Magnetization curves of an Ising model on the stuffed honeycomb lattice, with J₁, J₁′, J₂′ and J₃′

The infinite stuffed honeycomb lattice consists of the integer points (x, y), of type A where x − y is divisible by 3 and B elsewhere, with metric R² = x² + xy + y². Each site has a spin σ = ±1, and H = Σ J σᵢσⱼ, counting each pair once, with couplings labelled by symmetry class.

class | R² | example | pairs per site
1 | 1 | (0,0) to (1,0), A–B | 2
1′ | 1 | (1,0) to (0,1), B–B | 1
2′ | 3 | (0,0) to (1,1), A–A | 1
3′ | 4 | (−1,0) to (1,0), B–B | 1

Bound the least energy per site E₀ at each magnetization M from 0 to 1, for (J₁, J₁′, J₂′, J₃′) = (8, −9, 1, 1), (20, 18, 4, 15), (12, 10, 6, 1) and (4, 4, 1, 1).

With spatial averages M = ⟨σ⟩ and C = ⟨σᵢσⱼ⟩, the energy per site is E = 2J₁C₁ + J₁′C₁′ + J₂′C₂′ + J₃′C₃′. An inequality that holds in every state of a small cluster can be averaged over all the cluster's symmetry images. That makes it a linear constraint on these moments in any configuration, periodic or not. Below, a, b, c, … are the values on a cluster's sites, in order, and brackets give the classes of their pairs. Coexisting domains of two structures attain the chord between their points (M, E). Kanamori's method proves a chord to be E₀ by writing E minus the chord as a sum of nonnegative terms. Overall M = (M_A + 2M_B)/3.

For (8, −9, 1, 1), E = 16C₁ − 9C₁′ + C₂′ + C₃′. A search of periodic cells suggests these structures, with moments (M_A, M_B, C₁, C₁′, C₂′, C₃′):
I: σ = +1 on type A and σ = −1 on type B; (1, −1, −1, 1, 1, 1); M = −1/3, E = −23
II: σ = −1 on type A and σ = +1 on type B; (−1, 1, −1, 1, 1, 1); M = 1/3, E = −23
III: σ = −1 only at (0,0), (2,2), with periods (3,0), (0,3) (9-site √3×√3 cell); (−1/3, 1, −1/3, 1, −1/3, 1); M = 5/9, E = −41/3
IV: σ = −1 only at (0,0), with periods (3,0), (0,3) (9-site √3×√3 cell); (1/3, 1, 1/3, 1, −1/3, 1); M = 7/9, E = −3
V: σ = +1 everywhere; (1, 1, 1, 1, 1, 1); M = 1, E = 9

On the straight row a (−1,0), b (0,0), c (1,0) [types BAB; ab, bc in class 1; ac in 3′], ⟨(a+b+c)²⟩ = 3 + 4C₁ + 2C₃′ ≥ 1, as the sum is odd, so L₁ = 1 + 2C₁ + C₃′ ≥ 0.
On the triangle a (0,0), b (1,0), c (1,1) [types ABA; ab, bc in 1; ac in 2′], (a+b+c)² ≥ 1 gives L₂ = 1 + 2C₁ + C₂′ ≥ 0.
Chord I–II is exact, as E + 23 = L₁ + L₂ + 12(1 + C₁) + 9(1 − C₁′) ≥ 0.
On (0,0), (1,0) [types AB; in class 1], L₃ = ⟨(1−a)(1−b)⟩ = 1 − M_A − M_B + C₁ ≥ 0.
On (−1,0), (1,0) [types BB; in class 3′], L₄ = ⟨(1−a)(1−b)⟩ = 1 − 2M_B + C₃′ ≥ 0.
Chord II–III is exact, as E − (42M − 37) = L₂ + 14L₃ + L₄ + 12(1 − M_B) + 9(1 − C₁′) ≥ 0.
On (2,−1), (0,0), (1,1) [types AAA; all pairs in class 2′], (a+b+c)² ≥ 1 gives L₅ = 1 + 3C₂′ ≥ 0.
Chord III–IV is exact, as E − (48M − 121/3) = 16L₃ + L₄ + (1/3)L₅ + 14(1 − M_B) + 9(1 − C₁′) ≥ 0.
On (0,0), (1,1) [types AA; in class 2′], L₆ = ⟨(1−a)(1−b)⟩ = 1 − 2M_A + C₂′ ≥ 0.
Chord IV–V is exact, as E − (54M − 45) = 16L₃ + L₄ + L₆ + 18(1 − M_B) + 9(1 − C₁′) ≥ 0.

So in a field, with energy E − hM, M = 1/3 for 0 < h < 42, M = 5/9 for 42 < h < 48, M = 7/9 for 48 < h < 54 and M = 1 for h > 54. A linear program at fixed M also bounds E₀, starting from the range that the one-site moments leave each term alone (Fréchet's inequalities). At the M of II, III and IV these already give E₀ ≥ −23, −41/3 and −3, which they attain. The L add nothing there.

For (20, 18, 4, 15), E = 40C₁ + 18C₁′ + 4C₂′ + 15C₃′. The candidates are:
VI: σ = −1 only where x − y ≡ 0, 2, 5 mod 6 (6-site cell); (0, 0, 0, −1, −1/3, −1); M = 0, E = −103/3
VII: σ = −1 only at (0,0), (1,0), (2,1), (0,2), with periods (3,0), (0,3) (9-site √3×√3 cell); (1/3, 0, 0, −1, −1/3, −1); M = 1/9, E = −103/3
VIII: σ = −1 only where x − y ≡ 1 mod 3 (3-site cell); (1, 0, 0, −1, 1, −1); M = 1/3, E = −29
V: M = 1, E = 77

On (0,0), (1,0), (0,1) [types ABB; ab, ac in 1; bc in 1′], (a+b+c)² ≥ 1 gives L₇ = 1 + 2C₁ + C₁′ ≥ 0.
Chord VI–VII is exact, as E + 103/3 = 15L₁ + (4/3)L₅ + 5L₇ + 13(1 + C₁′) ≥ 0.
Chord VII–VIII is exact, as E − (24M − 37) = 7L₁ + 8L₄ + 4L₆ + 13L₇ + 5(1 + C₁′) ≥ 0.
On (1,0), (0,1) [types BB; in class 1′], L₈ = ⟨(1−a)(1−b)⟩ = 1 − 2M_B + C₁′ ≥ 0.
Chord VIII–V is exact, as E − (159M − 82) = 40L₃ + 15L₄ + 4L₆ + 18L₈ + 5(1 − M_A) ≥ 0.
So M = 1/9 for 0 < h < 24, M = 1/3 for 24 < h < 159 and M = 1 for h > 159.

For (12, 10, 6, 1), E = 24C₁ + 10C₁′ + 6C₂′ + C₃′. The candidates are:
VI: M = 0, E = −13
VII: M = 1/9, E = −13
II: M = 1/3, E = −7
III: M = 5/9, E = 1
IV: M = 7/9, E = 17
V: M = 1, E = 41

On (0,0), (2,0), (0,2) [types ABB; ab, ac in a further class 3, with R² = 4; bc in 3′], (b+c−a)² ≥ 1 gives 1 + C₃′ − 2C₃ ≥ 0. On a (2,−1), b (0,0), c (1,0), d (0,1), e (1,1) [types AABBA; ac, bc, bd, ce, de in 1; cd in 1′; ab, ae, be in 2′; ad in 3], ⟨(a+b+c+d+e)²⟩ = 5 + 10C₁ + 2C₁′ + 6C₂′ + 2C₃ ≥ 1, so 2 + 5C₁ + C₁′ + 3C₂′ + C₃ ≥ 0. Adding these two with weights 1 and 2 cancels C₃ and leaves L₉ = 5 + 10C₁ + 2C₁′ + 6C₂′ + C₃′ ≥ 0.
Chord VI–VII is exact, as E + 13 = 7L₇ + L₉ + (1 + C₁′) ≥ 0.
On the rhombus a (0,0), b (1,0), c (0,1), d (1,1) [types ABBA; ab, ac, bd, cd in 1; bc in 1′; ad in 2′], ⟨(a+b+c+d−1)²⟩ = 5 − 4M_A − 4M_B + 8C₁ + 2C₁′ + 2C₂′ ≥ 1, so L₁₀ = 2 − 2M_A − 2M_B + 4C₁ + C₁′ + C₂′ ≥ 0.
On the centred hexagon a (1,−1), b (2,−1), c (0,0), d (1,0), e (2,0), f (0,1), g (1,1) [types BAABBBA], add these lines, whose means follow the arrows:
  −(b + c + g) → −3M_A
  −(a + e + f) − 2d → −5M_B
  ab + ac + bd + be + cd + cf + dg + eg + fg → 9C₁
  ad + de + df → 3C₁′
  bc + bg + cg → 3C₂′
Over 2⁷ states the least sum is −5, so L₁₁ = 5 − 3M_A − 5M_B + 9C₁ + 3C₁′ + 3C₂′ ≥ 0.
Chord VII–II is exact, as E − (27M − 16) = L₁ + (1/2)L₇ + (7/2)L₈ + 3L₁₀ + L₁₁ ≥ 0.
Chord II–III is exact, as E − (36M − 19) = L₄ + 4L₈ + 6L₁₀ + 2(1 − M_B) ≥ 0.
Chord III–IV is exact, as E − (72M − 39) = 24L₃ + L₄ + 2L₅ + 10L₈ + 2(1 − M_B) ≥ 0.
Chord IV–V is exact, as E − (108M − 67) = 24L₃ + L₄ + 6L₆ + 10L₈ + 26(1 − M_B) ≥ 0.
So M = 1/9 for 0 < h < 27, M = 1/3 for 27 < h < 36, M = 5/9 for 36 < h < 72, M = 7/9 for 72 < h < 108 and M = 1 for h > 108. At M = 1/9 the linear program's bound, with Fréchet's inequalities always kept, drops from −13 to −40/3 without L₇. No other single L matters there.

For (4, 4, 1, 1), E = 8C₁ + 4C₁′ + C₂′ + C₃′. The candidates are:
VI: M = 0, E = −16/3
VII: M = 1/9, E = −16/3
VIII: M = 1/3, E = −4
IV: M = 7/9, E = 22/3
V: M = 1, E = 14

Chord VI–VII is exact, as E + 16/3 = (5/6)L₁ + (7/3)L₇ + (1/6)L₉ + (4/3)(1 + C₁′) ≥ 0.
Chord VII–VIII is exact, as E − (6M − 6) = L₄ + 2L₇ + L₁₀ + (1 + C₁′) ≥ 0.
On a (2,−1), b (0,0), c (1,0), d (2,0), e (3,0), f (0,1), g (1,1), k (2,1), l (−1,2), m (0,2), o (1,2), p (2,2), r (0,3) [types AABBABABABBAA], add:
  −3(a + b + e + l + p + r) − 6g → −24M_A
  −4(c + d + f + k + m + o) → −24M_B
  ac + ad + bc + bf + cg + de + dg + ek + fg + fl + gk + gm + go + kp + lm + mr + op + or → 18C₁
  cd + cf + dk + fm + ko + mo → 6C₁′
  ab + ae + ag + bg + bl + eg + ep + gl + gp + gr + lr + pr → 12C₂′
  co + dm + fk → 3C₃′
Over 2¹³ states the least sum is −21, so L₁₂ = 7 − 8M_A − 8M_B + 6C₁ + 2C₁′ + 4C₂′ + C₃′ ≥ 0.
Chord VIII–IV is exact, as E − ((51/2)M − 25/2) = (13/2)L₃ + (3/4)L₄ + (7/2)L₈ + (1/4)L₁₂ ≥ 0.
Chord IV–V is exact, as E − (30M − 16) = 8L₃ + L₄ + L₆ + 4L₈ + 2(1 − M_B) ≥ 0.
So M = 1/9 for 0 < h < 6, M = 1/3 for 6 < h < 51/2, M = 7/9 for 51/2 < h < 30 and M = 1 for h > 30.

The searches whose results were kept took 0.6 s.